Weighted Anderson clusters for the spin-(3/2, ½) Heisenberg dimerized J₁–J₂ chain

Each cell n ∈ ℤ has spins aₙ and bₙ of lengths 3/2 and ½ (ħ = 1), and

H = Σₙ [aₙ·bₙ − 0.5 bₙ·aₙ₊₁ + 0.25 (aₙ·aₙ₊₁ + bₙ·bₙ₊₁)].

Bound the ground-state energy per cell, e, by sharing each coupling among its copies in a finite cluster, equally and then optimally.

Gaps and percentage ranges come from the printed, rounded bounds, and the ranges are rounded outwards (lower ends down, upper ends up).

If the translates of K add up to H, then e is at least K's lowest level. All bounds are verified and rounded outwards. On the consecutive sites a₁, b₁, a₂, b₂ (written a₁…b₂), equal shares give

K = (1/2) (a₁·b₁ + a₂·b₂) − (1/2) b₁·a₂ + (1/4) (a₁·a₂ + b₁·b₂).

For total spin 0, with a₁ + b₁ of length 1 or 2, the matrix is [[−19/8, −√15/8], [−√15/8, 3/8]]. The sectors of K begin at −(4 + √34)/4 ≈ −2.458 for total spin 0 (2 multiplets), −2.130 for 1 (4), −1.462 for 2 (4), −0.421 for 3 (3) and 1 for 4 (1). So e ≥ −2.458.

On a₁…a₃, equal shares give

K = (1/2) (a₁·b₁ + a₂·b₂) − (1/4) (b₁·a₂ + b₂·a₃) + (1/8) (a₁·a₂ + a₂·a₃) + (1/4) b₁·b₂.

The lowest sectors of K begin at −1.978 for total spin ½ (8 multiplets), −2.2521 for 3/2 (13), −1.813 for 5/2 (12) and −1.168 for 7/2 (8). So e ≥ −2.253.

The lowest multiplet has ⟨a₁·b₁⟩ = −1.187 and ⟨a₂·b₂⟩ = −1.139; ⟨b₁·a₂⟩ = 0.675 and ⟨b₂·a₃⟩ = 0.699; ⟨a₁·a₂⟩ = −2.709 and ⟨a₂·a₃⟩ = −2.754. To first order, moving part of a positive coupling to a copy with a higher mean, or of a negative coupling to a copy with a lower mean, raises the level, though the joint optimum need not follow this for every copy. Optimizing and rounding gives

K = 0.12 a₁·b₁ + 0.88 a₂·b₂ + 0.14 b₁·a₂ − 0.64 b₂·a₃ + 0.18 a₁·a₂ + 0.07 a₂·a₃ + 0.25 b₁·b₂.

The lowest sectors of K begin at −1.971 for total spin ½, −2.246 for 3/2, −2.109 for 5/2 and −1.479 for 7/2. So e ≥ −2.246.

Matrix-product states of bond dimension χ give e ≤ −2.078 (χ = 2), −2.146 (χ = 4), −2.169 (χ = 8), −2.172 (χ = 16) and −2.174 (χ = 32 to 48). For 7 of the 12 clusters tried, picked by their results, the table has the lower bound with equal shares, that level's total spin, and the bound with optimized shares. A gap is the distance to −2.174 as a fraction of |e| ≈ 2.174.

cluster | spins | states | equal shares | total spin | gap | optimized | gap | time
a₁…b₂ | 4 | 64 | −2.458 | 0 | 13% | −2.458 | 13% | 0.01 s
a₁…a₃ | 5 | 256 | −2.253 | 3/2 | 3.6% | −2.246 | 3.3% | 0.05 s
b₁…a₄ | 6 | 512 | −2.240 | 2 | 3.0% | −2.237 | 2.9% | 0.1 s
a₁…a₄ | 7 | 2048 | −2.254 | ½ | 3.7% | −2.230 | 2.6% | 0.2 s
b₁…a₅ | 8 | 4096 | −2.251 | 0 | 3.5% | −2.230 | 2.6% | 1 s
b₁…b₅ | 9 | 8192 | −2.244 | ½ | 3.2% | −2.220 | 2.1% | 1 s
a₁…a₅ | 9 | 16384 | −2.218 | 3/2 | 2.0% | −2.202 | 1.3% | 3 s

So −2.202 ≤ e ≤ −2.174. The lower bound comes from the row a₁…a₅, whose shares are listed below. The cluster b₁…b₅, which cuts a₁·b₁, a₁·a₂, b₀·b₁ on the left and b₅·a₆, a₅·a₆, b₅·b₆ on the right, leaves an optimized gap of 0.046, which is 1.6 times the 0.028 of a₁…a₅, which cuts b₀·a₁, a₀·a₁, b₀·b₁ on the left and a₅·b₅, a₅·a₆, b₄·b₅ on the right. On a₁…a₄ optimizing gains 0.024. With the rest kept equal, reweighting aₙ·bₙ alone recovers 33% of the unrounded gain; bₙ·aₙ₊₁ alone, 16%; aₙ·aₙ₊₁ and bₙ·bₙ₊₁ alone, 66% (separate gains need not add up).

On a₁…a₅, the rounded shares below, listed from left to right, prove e ≥ −2.202. At the optimum, some state of the lowest level gives all copies of a term one mean. The means are uncertified.

term | copies' means at equal shares | new shares | common mean at the optimum | trial state
aₙ·bₙ | −1.20, −1.14, −1.15, −1.15 | 0.04, 0.35, 0.37, 0.24 | −1.160 | −1.160
bₙ·aₙ₊₁ | 0.67, 0.66, 0.66, 0.71 | 0, −0.25, −0.15, −0.1 | 0.670 | 0.658
aₙ·aₙ₊₁ | −2.81, −2.46, −2.46, −2.85 | 0.05, 0.08, 0.09, 0.03 | −2.595 | −2.520
bₙ·bₙ₊₁ | −0.23, −0.23, −0.24 | 0.1, 0.08, 0.07 | −0.230 | −0.223

The classical energy is −1.75, so fluctuations deepen it by 24.2 to 25.9%. Linear spin-wave theory gives −2.1262, above [−2.202, −2.174].

With coupling J on aₙ·aₙ₊₁ and bₙ·bₙ₊₁, the cluster a₁…a₃ has these rounded best shares. The upper bounds use χ ≤ 16.

J | equal-share bound | shares of aₙ·bₙ | bₙ·aₙ₊₁ | aₙ·aₙ₊₁ | e ≥ | e ≤
0.125 | −1.886 | 0.23, 0.77 | −0.1, −0.4 | 0.09, 0.035 | −1.883 | −1.836
0.375 | −2.631 | 0.1, 0.9 | 0.25, −0.75 | 0.25, 0.125 | −2.620 | −2.519
0.5 | −3.018 | 0.15, 0.85 | 0.35, −0.85 | 0.3, 0.2 | −3.002 | −2.873
0.75 | −3.816 | 0.2, 0.8 | 0.5, −1 | 0.4, 0.35 | −3.793 | −3.600